Quantum Max Cut on a graph with 10 vertices and 13 edges

On 10 qubits, hᵢⱼ = (1 − SWAPᵢⱼ)/2 projects on a singlet. Bound the top eigenvalue λ of Σ hᵢⱼ over the 13 edges 1–2, 2–3, 3–4, 3–5, 4–5, 4–6, 5–6, 5–8, 6–7, 7–8, 8–9, 8–10, 9–10.

Bounds are rounded outwards (lower ones down, upper ones up). Percentages come from the printed bounds, and the share of λ that the matching achieves is rounded down.

Any state's score bounds λ from below. A maximum cut, {1,3,6,8,10} | {2,4,5,7,9}, misses 4–5, 8–10, and scores 11/2 as a product state. Singlets on the matching 1–2, 3–4, 5–8, 6–7, 9–10 leave 1/4 on the other edges, and score 5 + 8/4 = 7.

From above, a star of d edges has Σh ≤ (d+1)/2, so the positive parts of 2⟨h⟩ − 1 form a fractional matching. Its dual, yᵢ + yⱼ ≥ 1 with y = 1 on {2} and 1/2 on {3…10} (0 elsewhere), gives λ ≤ (13 + 5)/2 = 9.

Squares of Hermitian operators are nonnegative, and expand by h² = h and {hᵢⱼ, hᵢₖ} = (hᵢⱼ + hᵢₖ − hⱼₖ)/2.
  (6 − 5h₁,₂ − 3h₂,₃)² = 36 − 27.5h₁,₂ − 19.5h₂,₃ − 7.5h₁,₃, weight 8
  (7 − 3h₂,₃ − 4(h₃,₄ + h₃,₅))² = 49 − 21h₂,₃ − 26(h₃,₄ + h₃,₅) − 6(h₂,₄ + h₂,₅) − 8h₄,₅, weight 3
  (2 − (h₄,₆ + h₅,₆ + h₆,₇))² = 4 − 2(h₄,₆ + h₅,₆ + h₆,₇) − 0.5(h₄,₅ + h₄,₇ + h₅,₇), weight 111
  (3 − 2(h₅,₈ + h₇,₈))² = 9 − 6(h₅,₈ + h₇,₈) − 2h₅,₇, weight 37
  (3 − 2(h₃,₄ + h₃,₅ + h₄,₅))² = 9 − 6(h₃,₄ + h₃,₅ + h₄,₅), weight 24
  (3 − 2(h₈,₉ + h₈,₁₀ + h₉,₁₀))² = 9 − 6(h₈,₉ + h₈,₁₀ + h₉,₁₀), weight 37
The weighted sum is ≥ 0, with constant 8×36 + 3×49 + 111×4 + 37×9 + 24×9 + 37×9 = 1761. Dropping non-edges, each coefficient of −h should reach 222:
  1–2: 8×27.5 = 220, short by 2
  2–3: 8×19.5 + 3×21 = 219, short by 3
  3–4: 3×26 + 24×6 = 222
  3–5: 3×26 + 24×6 = 222
  4–5: 3×8 + 111×0.5 + 24×6 = 223.5
  4–6: 111×2 = 222
  5–6: 111×2 = 222
  5–8: 37×6 = 222
  6–7: 111×2 = 222
  7–8: 37×6 = 222
  8–9, 8–10: 37×6 = 222
  9–10: 37×6 = 222
Since h ≤ 1, λ ≤ (1761 + 5)/222 < 7.9550.

Diagonalization certifies 7.77238 ≤ λ ≤ 7.77239. Measured from the lower end, the stars are 16% off and these squares 2.3%. At level k of a hierarchy, a semidefinite program finds the best sum of squares of degree-k polynomials in Paulis or swaps:
  Pauli level 1 (37 moments): λ ≤ 10.3751, 33% off
  swap level 1 (471 moments, 0.1 s): λ ≤ 7.7862, 0.18% off
  Pauli level 2 (471 moments, 0.3 s): λ ≤ 7.77296, 0.0075% off
  swap level 1 plus products of two edges (1130 moments, 1 s): λ ≤ 7.77239, <0.001% off

Uncertified ⟨h⟩ at swap level 1 (in brackets, the top eigenstate), for one edge of each symmetry class: 0.92 (0.94) on 1–2, 0.50 (0.49) on 2–3, 0.82 (0.82) on 3–4, 0.54 (0.53) on 3–5, 0.07 (0.07) on 4–5, 0.60 (0.59) on 4–6, 0.66 (0.67) on 5–6, 0.72 (0.71) on 5–8, 0.69 (0.68) on 6–7, 0.76 (0.78) on 7–8, 0.25 (0.25) on 8–9, 0.99 (1.00) on 9–10.

Total spin 5 scores 0. For each lower total spin S, the top eigenvalue, and its bound from swap level 1 with ⟨hS²⟩ = S(S+1)⟨h⟩ imposed:
  S = 4, irrep [9,1], dimension 10 − 1 = 9: 2.922; bound 2.923
  S = 3, irrep [8,2], dimension 45 − 10 = 35: 4.984; bound 5.104
  S = 2, irrep [7,3], dimension 120 − 45 = 75: 6.530; bound 6.672
  S = 1, irrep [6,4], dimension 210 − 120 = 90: 7.216; bound 7.484
  S = 0, irrep [5,5], dimension 252 − 210 = 42: 7.772; bound 7.784
Only S = 0 has a bound reaching λ.

By the printed squares alone, the matching achieves 7/7.9550 ≥ 87.9% of λ.